Two-electron density-matrix bounds for H₂PSH, (8e, 8o)

The model geometry is Cs, with these bond lengths in Å: P–S 2.13; P–H1, P–H2 1.42; S–H3 1.35. Angles: H1–P–S 97°, H3–S–P 95°. Dihedral: H1–P–S–H3 −133°. H is the Coulomb Hamiltonian of 8 electrons in the 8 natural orbitals of a ¹A′ CASSCF/cc-pVDZ solution, with 13 inner orbitals (10 a′, 3 a″) kept full. This finite model is defined by its integrals in double precision, and its lower bounds say nothing about the continuum.

Orbitals (Cs labels; main atomic weights):
1 (a′): σ(P–H); P 3p 44%, H1/H2 1s 37%
2 (a′): σ(P–S, S–H3); S 3p 59%, P 3p 19%
3 (a″): σ(P–H); H1/H2 1s 54%, P 3p 44%
4 (a′): σ(P–S, S–H3); S 3p 47%, H3 1s 22%
5 (a′): σ*(P–S, P–H); H1/H2 1s 23%, P 3p 22%, S 3p 17%
6 (a′): σ*(S–H3); S 3p 43%, H3 1s 37%
7 (a″): σ*(P–H); P 3p 49%, H1/H2 1s 45%
8 (a′): σ*(P–S, P–H, S–H); P 3p 41%, H1/H2 1s 27%

The determinant Φ with occupations |22220000⟩ lies at −740.0181 hartree. E is H's lowest singlet eigenvalue, in millihartree (mEh) from there, and −E will be called the correlation energy. How closely does each positivity condition bound E, and what does it forbid?

Energy bounds are rounded outwards (lower ones down, upper ones up). The gaps and percentages that follow come from the printed numbers, and are rounded down where marked ≥.

⟨H⟩ is linear in the one- and two-electron density matrices (the moments), so its minimum under conditions that every state obeys is a lower bound, here certified in interval arithmetic. The minimizing moments are called the optimum. With annihilators a, occupations n = a†a and their total N, ⟨B†B⟩ ≥ 0 for any linear combination B of monomials aa (D), a†a† (Q) or a†a (G). For aaa (T1) or a†aa (T2), the three-electron terms cancel in ⟨B†B + BB†⟩ ≥ 0. The moments are spin-invariant, and obey the sum rules ⟨X(N − 8)⟩ = ⟨XS_z⟩ = 0 for X = 1 or a†a. So the 8 electrons form 10 singlet and 18 triplet pairs, as do the 8 holes. The 616 distinct moments fill blocks of these sizes.
operators | A′ | A″
D, Q, spin 0 | 24 | 12
D, Q, spin 1 | 16 | 12
G, spin 0 | 40 | 24
G, spin 1 | 40 | 24
T1, spin 1/2 | 94 | 74
T1, spin 3/2 | 26 | 30
T2, spin 1/2 | 288 | 224
T2, spin 3/2 | 120 | 104

H couples Φ by V = 90 mEh to a function with occupations |22020020⟩ that lies Δ = 1354 above it, so those two alone reach about Δ/2 − √(V² + Δ²/4) = −6.0. Full CI (924 ¹A′ functions) gives a state Ψ with the leading weights |22220000⟩ 0.955, |22020020⟩ 0.0045, |22200200⟩ 0.0045, |21211100⟩ 0.0042, |12121010⟩ 0.0041, |12120011⟩ 0.0035 and occupations 1.981, 1.978, 1.975, 1.973, 0.025, 0.024, 0.022, 0.021. Ψ proves E ≤ −61.1352 and is numerically exact, so a lower bound's gap to that is its own slack. Among cheaper upper bounds, CISD (87 functions) gives −59.13, CISDT (299 functions) gives −59.19 and CISDTQ (625 functions) gives −61.110.

In the ladder, Pauli caps each spin orbital at one electron. An eigenvalue is the least value of a condition's mean square over B with coefficients of norm 1, and the last column has those below −10⁻⁵ of the next two conditions, at each optimum.
conditions | E ≥ | gap | gap over −E | seconds | eigenvalues
D | −3334 | 3272.8648 | 5353% | 0.1 | Q −3.0, G −12
D+Pauli | −2446 | 2384.8648 | 3901% | 0.1 | Q −1.0, G −6.0
DQ | −161.0 | 99.8648 | 163% | 0.1 | G −0.47, T1 −0.13
DG | −67.31 | 6.1748 | 10% | 0.2 | Q −0.023, T1 −0.019
DQG | −65.68 | 4.5448 | 7.4% | 0.2 | T1 −0.0038, T2 −0.0082
DQG+T1 | −61.813 | 0.6778 | 1.1% | 0.5 | T2 −0.0022
DQG+T2 | −61.1693 | 0.0341 | 0.056% | 3.5 | –
DQG+T1+T2 | −61.1693 | 0.0341 | 0.056% | 3.9 | –

D alone lets orbital 1 [σ(P–H)] hold 3.86 electrons, and Pauli closes 27% of the D gap.

The D+Pauli optimum violates Q, for example on orbital 3 [σ(P–H)]. For B = a†₃↑a†₃↓, B†B = (1−n₃↑)(1−n₃↓) = 1 − n₃↑ − n₃↓ + n₃↑n₃↓ has the mean 0.007 in Ψ, but −0.945 in that optimum. In all, Q closes 96% of the D+Pauli gap. Imposing this inequality alone gives E ≥ −2198, or 11% of the gain from Q.

The DQ optimum violates G, for example on orbitals 3 [σ(P–H)], 4 [σ(P–S, S–H3)], 6 [σ*(S–H3)] and 7 [σ*(P–H)]. Take B₁ = a†₇↑a₆↓ and B₂ = a†₃↑a₄↓.
rounded mean of | Ψ | DQ
B₁†B₁ = n₆↓(1−n₇↑) = n₆↓ − n₆↓n₇↑ | 0.012 | 0.016
B₂†B₂ = (1−n₃↑)n₄↓ = n₄↓ − n₃↑n₄↓ | 0.011 | 0.005
B₁†B₂ = a†₆↓a₇↑a†₃↑a₄↓ = a†₃↑a†₆↓a₇↑a₄↓ | −0.001 | 0.037
In the last column the cross term's size exceeds the Cauchy–Schwarz limit √(0.016×0.005) = 0.009. For B = B₁ − B₂, ⟨B†B⟩ = 0.016 + 0.005 − 2×0.037 = −0.053, against 0.025 in Ψ. In all, G closes 95% of the DQ gap. Imposing this 2×2 block alone gains next to nothing. All of G on these 4 orbitals gives E ≥ −157.9, or 3.3% of the gain from G.

The DG optimum violates Q, for example on orbitals 3 [σ(P–H)], 4 [σ(P–S, S–H3)] and 7 [σ*(P–H)]. Take B₁ = a†₇↑a†₇↓, B₂ = a†₃↑a†₃↓ and B₃ = a†₄↑a†₄↓.
rounded mean of | Ψ | DG
B₁†B₁ = (1−n₇↑)(1−n₇↓) = 1 − n₇↑ − n₇↓ + n₇↑n₇↓ | 0.9841 | 0.9844
B₂†B₂ = (1−n₃↑)(1−n₃↓) = 1 − n₃↑ − n₃↓ + n₃↑n₃↓ | 0.0074 | 0.0063
B₃†B₃ = (1−n₄↑)(1−n₄↓) = 1 − n₄↑ − n₄↓ + n₄↑n₄↓ | 0.0066 | 0.0055
B₁†B₂ = a₇↓a₇↑a†₃↑a†₃↓ = a†₃↑a†₃↓a₇↓a₇↑ | −0.0679 | −0.0842
B₁†B₃ = a₇↓a₇↑a†₄↑a†₄↓ = a†₄↑a†₄↓a₇↓a₇↑ | −0.0081 | −0.0129
B₂†B₃ = a₃↓a₃↑a†₄↑a†₄↓ = a†₄↑a†₄↓a₃↓a₃↑ | 0.0013 | −0.0051
For B = B₁ + 7B₂ + 4B₃, the last column gives ⟨B†B⟩ = 0.9844 + 49×0.0063 + 16×0.0055 − 14×0.0842 − 8×0.0129 − 56×0.0051 = −0.1865, against 0.5097 in Ψ. In all, Q closes 26% of the DG gap. Imposing this 3×3 block alone gives E ≥ −67.29, or 1.2% of the gain from Q. All of Q on these 3 orbitals gives E ≥ −67.29, or 1.2% of that gain.

The DQG optimum violates T1, for example on orbitals 1, 3 [σ(P–H)], 5 [σ*(P–S, P–H)], 7 [σ*(P–H)] and 8 [σ*(P–S, P–H, S–H)]. Take B₁ = a₈↑a₇↑a₃↓ and B₂ = a₈↑a₅↑a₁↓ (braces are anticommutators).
rounded mean of | Ψ | DQG
{B₁†, B₁} = n₃↓n₇↑n₈↑ + (1−n₃↓)(1−n₇↑)(1−n₈↑) = 1 − n₃↓ − n₇↑ − n₈↑ + n₃↓n₇↑ + n₃↓n₈↑ + n₇↑n₈↑ | 0.0026 | 0.0022
{B₂†, B₂} = n₁↓n₅↑n₈↑ + (1−n₁↓)(1−n₅↑)(1−n₈↑) | 0.0037 | 0.0009
{B₁†, B₂} = [n₈↑ + (1−n₈↑)]a†₃↓a†₇↑a₅↑a₁↓ = a†₃↓a†₇↑a₅↑a₁↓ | −0.0026 | −0.0022
In the last column the cross term's size exceeds the Cauchy–Schwarz limit √(0.0022×0.0009) = 0.0014. For B = B₁ + B₂, ⟨B†B + BB†⟩ = 0.0022 + 0.0009 − 2×0.0022 = −0.0013, against 0.0011 in Ψ. In all, T1 closes 85% of the DQG gap. Imposing this 2×2 block alone gains next to nothing. All of T1 on these 5 orbitals gives E ≥ −65.21, or 12% of the gain from T1.

The DQG optimum violates T2, for example on orbitals 1 [σ(P–H)], 5 [σ*(P–S, P–H)], 7 [σ*(P–H)] and 8 [σ*(P–S, P–H, S–H)]. Take B₁ = a†₅↓a₇↑a₁↑, B₂ = a†₈↓a₇↑a₁↑, B₃ = a†₇↓a₈↑a₁↑ and B₄ = a†₇↓a₅↑a₁↑.
rounded mean of | Ψ | DQG
{B₁†, B₁} = n₁↑(1−n₅↓)n₇↑ + (1−n₁↑)n₅↓(1−n₇↑) = n₅↓ − n₁↑n₅↓ + n₁↑n₇↑ − n₅↓n₇↑ | 0.0088 | 0.0112
{B₂†, B₂} = n₁↑n₇↑(1−n₈↓) + (1−n₁↑)(1−n₇↑)n₈↓ | 0.0079 | 0.0104
{B₃†, B₃} = n₁↑(1−n₇↓)n₈↑ + (1−n₁↑)n₇↓(1−n₈↑) | 0.0082 | 0.0071
{B₄†, B₄} = n₁↑n₅↑(1−n₇↓) + (1−n₁↑)(1−n₅↑)n₇↓ | 0.0098 | 0.0054
{B₁†, B₂} = −[n₁↑n₇↑ − (1−n₁↑)(1−n₇↑)]a†₈↓a₅↓ = (1 − n₁↑ − n₇↑)a†₈↓a₅↓ | 0.0000 | −0.0004
{B₁†, B₃} = [n₁↑ + (1−n₁↑)]a†₇↑a†₇↓a₈↑a₅↓ = a†₇↑a†₇↓a₈↑a₅↓ | 0.0024 | 0.0023
{B₁†, B₄} = −[n₁↑ + (1−n₁↑)]a†₇↑a†₇↓a₅↓a₅↑ = −a†₇↑a†₇↓a₅↓a₅↑ | −0.0029 | −0.0038
{B₂†, B₃} = −[n₁↑ + (1−n₁↑)]a†₇↑a†₇↓a₈↓a₈↑ = −a†₇↑a†₇↓a₈↓a₈↑ | −0.0032 | −0.0046
{B₂†, B₄} = −[n₁↑ + (1−n₁↑)]a†₇↑a†₇↓a₈↓a₅↑ = −a†₇↑a†₇↓a₈↓a₅↑ | 0.0024 | 0.0023
{B₃†, B₄} = [n₁↑(1−n₇↓) − (1−n₁↑)n₇↓]a†₈↑a₅↑ = (n₁↑ − n₇↓)a†₈↑a₅↑ | 0.0047 | 0.0042
For B = B₁ − B₂ − 2B₃ + 2B₄, the last column gives ⟨B†B + BB†⟩ = 0.0112 + 0.0104 + 4×0.0071 + 4×0.0054 + 2×0.0004 − 4×0.0023 − 4×0.0038 − 4×0.0046 − 4×0.0023 − 8×0.0042 = −0.0132, against 0.0075 in Ψ. In all, T2 closes 99.2% of the DQG gap. Imposing this 4×4 block alone gives E ≥ −65.54, or 3.1% of the gain from T2. All of T2 on these 4 orbitals gives E ≥ −65.47, or 4.7% of that gain.

T2 closes 95% of the DQG+T1 gap. Its eigenvalue −0.0022 at that optimum belongs to B = 0.30 n₆↑a₄↑ + 0.28 n₆↓a₄↑ − 0.20 n₆↓a₂↑ − 0.20 a†₅↑a₆↑a₂↑ + 0.19 a†₂↓a₄↓a₄↑ + …

The optima's moments, here and above, are uncertified. In this selection, n with no arrow counts both spins, and S is an orbital's spin.
rounded mean of | Ψ | DQG+T1+T2 | DQG+T1 | DQG | DQ
n₁ | 1.981 | 1.981 | 1.982 | 1.978 | 1.900
n₂ | 1.978 | 1.978 | 1.978 | 1.975 | 1.850
n₃ | 1.975 | 1.975 | 1.974 | 1.975 | 1.905
n₄ | 1.973 | 1.973 | 1.973 | 1.972 | 1.850
n₅ | 0.025 | 0.025 | 0.026 | 0.025 | 0.121
n₆ | 0.024 | 0.024 | 0.025 | 0.027 | 0.166
n₇ | 0.022 | 0.022 | 0.022 | 0.025 | 0.095
n₈ | 0.021 | 0.021 | 0.021 | 0.022 | 0.113
a†₇↑a†₇↓a₃↓a₃↑ | −0.068 | −0.068 | −0.069 | −0.078 | −0.146
a†₆↑a†₆↓a₄↓a₄↑ | −0.067 | −0.068 | −0.069 | −0.078 | −0.159
a†₅↑a†₅↓a₂↓a₂↑ | −0.040 | −0.040 | −0.040 | −0.046 | −0.086
S₂·S₄ | −0.007 | −0.007 | −0.006 | −0.005 | −0.025
S₁·S₃ | −0.006 | −0.006 | −0.006 | −0.004 | −0.012

So −61.1693 ≤ E ≤ −61.1352. CISD provably holds at least 59.13/65.68 ≥ 90.0% of the correlation energy by DQG, and 59.13/61.1693 ≥ 96.6% by DQG+T1+T2.